Delsarte–Yudin and Cohn–Woo three-point bounds for 29 particles on the sphere S⁶ with the Yukawa repulsion exp(−3r)/r

N = 29 classical particles lie on the unit sphere in ℝ⁷, and r is the chord between two. The energy E sums exp(−3r)/r over all 406 pairs, and E₀ is its minimum.

Bounds are rounded outwards (lower ones down, upper ones up). The percentages that pairs and triples leave or close come from the printed bounds.

Write exp(−3r)/r as f(t), with t = x·y = 1 − r²/2. The zonal polynomials of S⁶ are P₁ = t, P₂ = (7t² − 1)/6, P₃ = (3t³ − t)/2, P₄ = (33t⁴ − 18t² + 1)/16, … By the addition theorem, each structure factor S_k = 1 + (2/29) Σ_pairs P_k(t) is a sum of squares. For h = Σ c_k P_k,
E = 420.5 c₀ − 14.5 h(1) + Σ_pairs (f − h) + 14.5 Σ_(k≥1) c_k S_k,
so E₀ ≥ 420.5 c₀ − 14.5 h(1) if h ≤ f and c₁, c₂, … ≥ 0.

Where should h touch f? The uniform moments are ⟨t^j⟩ = 0, 1/7, 0, 1/21, … If S₁ to S_m vanished, a particle's 28 partners would have Σ t^j = 29⟨t^j⟩ − 1 = −1, 22/7, −1, 8/21, … up to j = m. Rule m, the Gauss or Radau quadrature for these sums, puts w partners at each root t of a polynomial. As f's derivatives are nonnegative, its Hermite interpolant there is an h ≤ f. Each has c_k ≥ 0, and proves E₀ ≥ 14.5 Σ w f. The last column is the rule's own 1 + Σ w P_(m+1)(t), which no real configuration can make negative. All entries are calculated from the unrounded t and w.
m | polynomial | t (w) | f(t) | lower bound | S_(m+1)
1 | 28t + 1 | −1/28 (28) | 0.009262 | 3.76 | −3.6
2 | (t + 1)(63t − 5) | −1 (2.99), 0.079 (25.01) | 0.001239, 0.01258 | 4.614 | −3.0
3 | 49t² + 14t − 5 | −0.493 (9.71), 0.207 (18.29) | 0.003245, 0.01816 | 5.2725 | 0.47
At m = 4 the rule needs w = −0.75 at t = −1. Rule 3 has S₅ = 2.2, S₆ = 1.3, S₇ = 0.25, S₈ = 0.95, S₉ = 1.3, and nothing negative up to k = 16, so by duality those degrees add nothing.

For an explicit h of degree 3, round the nodes to −0.5, −0.5, 0.2, 0.2 (doubled where h is tangent). Calculated unrounded and shown to 7 decimals, f's divided differences are
order 0: 0.0031973, 0.0031973, 0.017779, 0.017779
order 1: 0.0066036, 0.0208311, 0.0532786
order 2: 0.020325, 0.0463536
order 3: 0.0371836
h = 0.0031973 + 0.0066036(t + 0.5) + 0.020325(t + 0.5)² + 0.0371836(t + 0.5)²(t − 0.2)
= 0.0097211 + 0.0287878t + 0.0500719t² + 0.0371836t³
= 0.0168743 + 0.0411823 P₁ + 0.0429188 P₂ + 0.0247891 P₃.
Here f − h = (t + 0.5)²(t − 0.2)² f⁽⁴⁾(ξ)/24 ≥ 0, h(1) = 0.1257645 and E₀ ≥ 5.272.

Could real particles follow rule 3? Call its shells A, B. The polynomials ℓ_a = Σ ℓ_ak P_k that are 1 on shell a and 0 on the others are 0.2959 − 1.4289 P₁, 0.7041 + 1.4289 P₁. Sums of their products would be uniform averages, so a pair in shell c, at t, would carry 29 Σ ℓ_ak ℓ_bk P_k(t)/n_k − ℓ_a(1)δ_bc − ℓ_b(1)δ_ac triangles with the other sides a and b, where n_k = 1, 7 counts harmonics. The table uses the unrounded t and ℓ.
ab on c | Gram determinant | count
AA on A | 0.032 | 0.637
AB on A | 0.572 | 8.077
BB on A | 0.629 | 10.21
AA on B | 0.572 | 4.29
AB on B | 0.629 | 5.423
BB on B | 0.889 | 11.863
The counts aren't all integers. About one particle, each of its B partners would see others at azimuthal cosines −0.56 (×5.423), 0.172 (×11.863), so (from the unrounded values) their structure factors on S⁵ would start 0, 0, 0.17, 0.91, 2.1, 0.89.

For three distinct particles x, y, z let u = x·y, v = x·z, p = y·z − uv and q = (1 − u²)(1 − v²). The zonal polynomials of the azimuths about x become Q₀ = 1, Q₁ = p, Q₂ = (6p² − q)/5, Q₃ = (8p³ − 3pq)/5, Q₄ = (80p⁴ − 48p²q + 3q²)/35, Q₅ = (24p⁵ − 20p³q + 3pq²)/7, … Averaged over triples, M_k[i, j] = 27⟨u^i v^j Q_k⟩ + ⟨u^(i+j) (1 − u²)^k⟩ is positive semidefinite, by the same addition theorem, and the Gram determinant requires q ≥ p². A semidefinite program adds this up to total degree D, and interval arithmetic verifies its bound.
D | moments | nearest shells t (w) with w > 0.06, uncertified | lower bound | seconds
6 | 22 | −0.49 (9.7), 0.21 (18.3) | no gain | 0.2
8 | 40 | −0.49 (9.7), 0.21 (18.3) | no gain | 0.4
10 | 66 | −0.49 (9.7), 0.21 (18.3) | no gain | 0.7
12 | 101 | −0.49 (9.7), 0.21 (18.3) | no gain | 1.8

The best of 1000 numerical descents has, numerically, 4 kinds of site (12 + 9 + 6 + 2), with t from −0.726 to 0.325. Its verified energy gives 5.2725 ≤ E₀ ≤ 5.3462. Random positions average 9.654, so the correlation energy (the amount that the upper bound saves) is 4.308. Pairs alone leave 1.7% of the correlation energy. Triples close 0% of that at D = 6, 0% at D = 8, 0% at D = 10 and 0% at D = 12, leaving 1.7%.